Ground-state bootstrap of a Fermi–Pasta–Ulam–Tsingou chain with fixed ends

On the whole of ℝ², with ħ = 1, H = 0.5p_x² + 0.25p_y² + V and
  V = 0.1[x³ + (y − x)³ − y³] + [x⁴ + (y − x)⁴ + y⁴].
Bound the ground energy E₀ on both sides.

Bounds, including derived ones, are rounded outwards (lower ones down, upper ones up). Widths, growth factors and percentages come from the printed numbers, and keep two significant digits.

Expanded, V = 2x⁴ − 4x³y + 6x²y² − 4xy³ + 2y⁴ + 0.3x²y − 0.3xy². The partial derivatives of V are
  V_x = 8x³ − 12x²y + 12xy² − 4y³ + 0.6xy − 0.3y²
  V_y = −4x³ + 12x²y − 12xy² + 8y³ + 0.3x² − 0.6xy
Stationarity, ⟨[H, O]⟩ = 0, gives
  O = xp_x: ⟨p_x²⟩ = 8⟨x⁴⟩ − 12⟨x³y⟩ + 12⟨x²y²⟩ − 4⟨xy³⟩ + 0.6⟨x²y⟩ − 0.3⟨xy²⟩
  O = yp_y: ⟨p_y²⟩ = −8⟨x³y⟩ + 24⟨x²y²⟩ − 24⟨xy³⟩ + 16⟨y⁴⟩ + 0.6⟨x²y⟩ − 1.2⟨xy²⟩
  O = p_x: 8⟨x³⟩ − 12⟨x²y⟩ + 12⟨xy²⟩ − 4⟨y³⟩ + 0.6⟨xy⟩ − 0.3⟨y²⟩ = 0
  O = p_y: −4⟨x³⟩ + 12⟨x²y⟩ − 12⟨xy²⟩ + 8⟨y³⟩ + 0.3⟨x²⟩ − 0.6⟨xy⟩ = 0
So E₀ = ⟨ε⟩, with ε = 6x⁴ − 12x³y + 18x²y² − 12xy³ + 6y⁴ + 0.75x²y − 0.75xy².

Every state has ⟨O†O⟩ ≥ 0, and the ground state also has ⟨O†[H, O]⟩ ≥ 0, as O cannot lower its energy. For O = ∂_x + W, with a polynomial W, these are ⟨P⟩ ≥ 0 and ⟨N⟩ ≥ 0, where
  P = xV_x + W² − W_x, N = ½V_xx − 2WV_x + 0.5W_x² + 0.25W_y², and likewise in the other variables, with their own ⟨p²⟩ from above as the first term of P.

From below:
  O = ∂_x + 1.8x − 0.6y + 0.1xy − 0.1y²: P₁ = 8x⁴ − 12x³y + 12.01x²y² − 4.02xy³ + 0.01y⁴ + 0.96x²y − 0.78xy² + 0.12y³ + 3.24x² − 2.16xy + 0.36y² − 0.1y − 1.8
  O = ∂_y − 0.6x + 2.5y − 0.1xy − 0.1y²: P₂ = −8x³y + 24.01x²y² − 23.98xy³ + 16.01y⁴ + 0.72x²y − 1.58xy² − 0.5y³ + 0.36x² − 3xy + 6.25y² + 0.1x + 0.2y − 2.5
  ε − 0.5P₁ − 0.25P₂ = 2x⁴ − 4x³y + 5.9925x²y² − 3.995xy³ + 1.9925y⁴ + 0.09x²y + 0.035xy² + 0.065y³ − 1.71x² + 1.83xy − 1.7425y² − 0.025x + 1.525
This equals 1.11 + vᵀGv, where the positive pivots of G's Gaussian elimination show that it is a sum of squares:
  v = (y², xy, x², y, x, 1), G = [1.9925, −1.9975, 1.9, 0.0325, 0.031, −0.88; −1.9975, 2.1925, −2, −0.0135, 0.04, 0.91; 1.9, −2, 2, 0.005, 0, −0.88; 0.0325, −0.0135, 0.005, 0.0175, 0.005, 0; 0.031, 0.04, 0, 0.005, 0.05, −0.0125; −0.88, 0.91, −0.88, 0, −0.0125, 0.415], pivots ≈ 2.0, 0.19, 0.14, 0.013, 0.022, 0.0097
Hence E₀ ≥ 1.11.

Give weight 1 to x and y and weight 2 to each momentum. Both conditions, for all O up to a total weight, and stationarity, for products of two such O, form a semidefinite program in the moments. Its least and greatest ⟨H⟩ bound E₀, and its duals are checked exactly. The width between the bounds is relative to the zero-point energy, E₀ − min V ≈ 1.46.

constraints | free moments | lower | upper | width | seconds
⟨V⟩ with position moments only | 14 | −0.0001 | none | — | 0.02
weight 2, without ⟨O†[H, O]⟩ ≥ 0 | 11 | 1.16 | none | — | 0.02
weight 2 (8 operators) | 15 | 1.16 | 1.93 | 0.53 | 0.04
weight 3 (16 operators) | 33 | 1.4571 | 1.492 | 0.024 | 0.1
weight 4 (30 operators) | 50 | 1.459768 | 1.46006 | 2.0×10⁻⁴ | 0.4
weight 5 (50 operators) | 83 | 1.45977992 | 1.45978042 | 3.4×10⁻⁷ | 2
weight 6 (80 operators) | 113 | 1.45977993 | 1.45977995 | 1.4×10⁻⁸ | 10

Trial states give E₀ ≤ 1.59 (Hartree product) and E₀ ≤ 1.45977994 (44 oscillator states a variable). The bootstrap's upper bound passes the first at weight 3.

With constraints left out at weight 4, each bound's distance from the opposite end of the best interval, [1.45977993, 1.45977994], grows by the factor in brackets:

restriction | lower | upper
no product of two momenta | 1.45967 (×9.2) | 1.46014 (×1.3)
⟨O†O⟩ only without momenta | 1.20 (×22000) | 1.482 (×79)
⟨O†[H, O]⟩ ≥ 0 only to weight 3, stationarity kept | 1.4571 (×220) | 1.491 (×110)
⟨O†O⟩ only to weight 3 | 1.4581 (×140) | 1.4686 (×31)
no O of weight 4 acts on y | 1.45910 (×57) | 1.475 (×54)

The same constraints bound other means. The further columns are uncertified.

mean of | certified at weight 4 | a loose optimum at weight 2, without ⟨O†[H, O]⟩ ≥ 0 | Hartree product state
x | [−0.00105, −0.00086] | −0.0013 | 0.00089
y | [−0.00637, −0.00620] | −0.0077 | −0.010
x² | [0.23833, 0.23851] | 0.29 | 0.20
y² | [0.18410, 0.18427] | 0.21 | 0.15
xy | [0.06490, 0.06502] | 0.066 | 0 within 10⁻⁴
x⁴ | [0.15729, 0.15737] | 0.12 | 0.11
p_x² | [1.18328, 1.18353] | 0.92 | 1.26

The covariance of x and y is in [0.06489, 0.06502], so they are correlated. The variance of x is at least 0.238, so the dipole sum rule makes its polarizability at least 4 × 0.238² ≥ 0.226. A Gaussian with variances 0.2 and 0.15, centred at (0, −0.01), gives E₀ ≤ 1.597, above the best upper bound by 9.4% of the zero-point energy.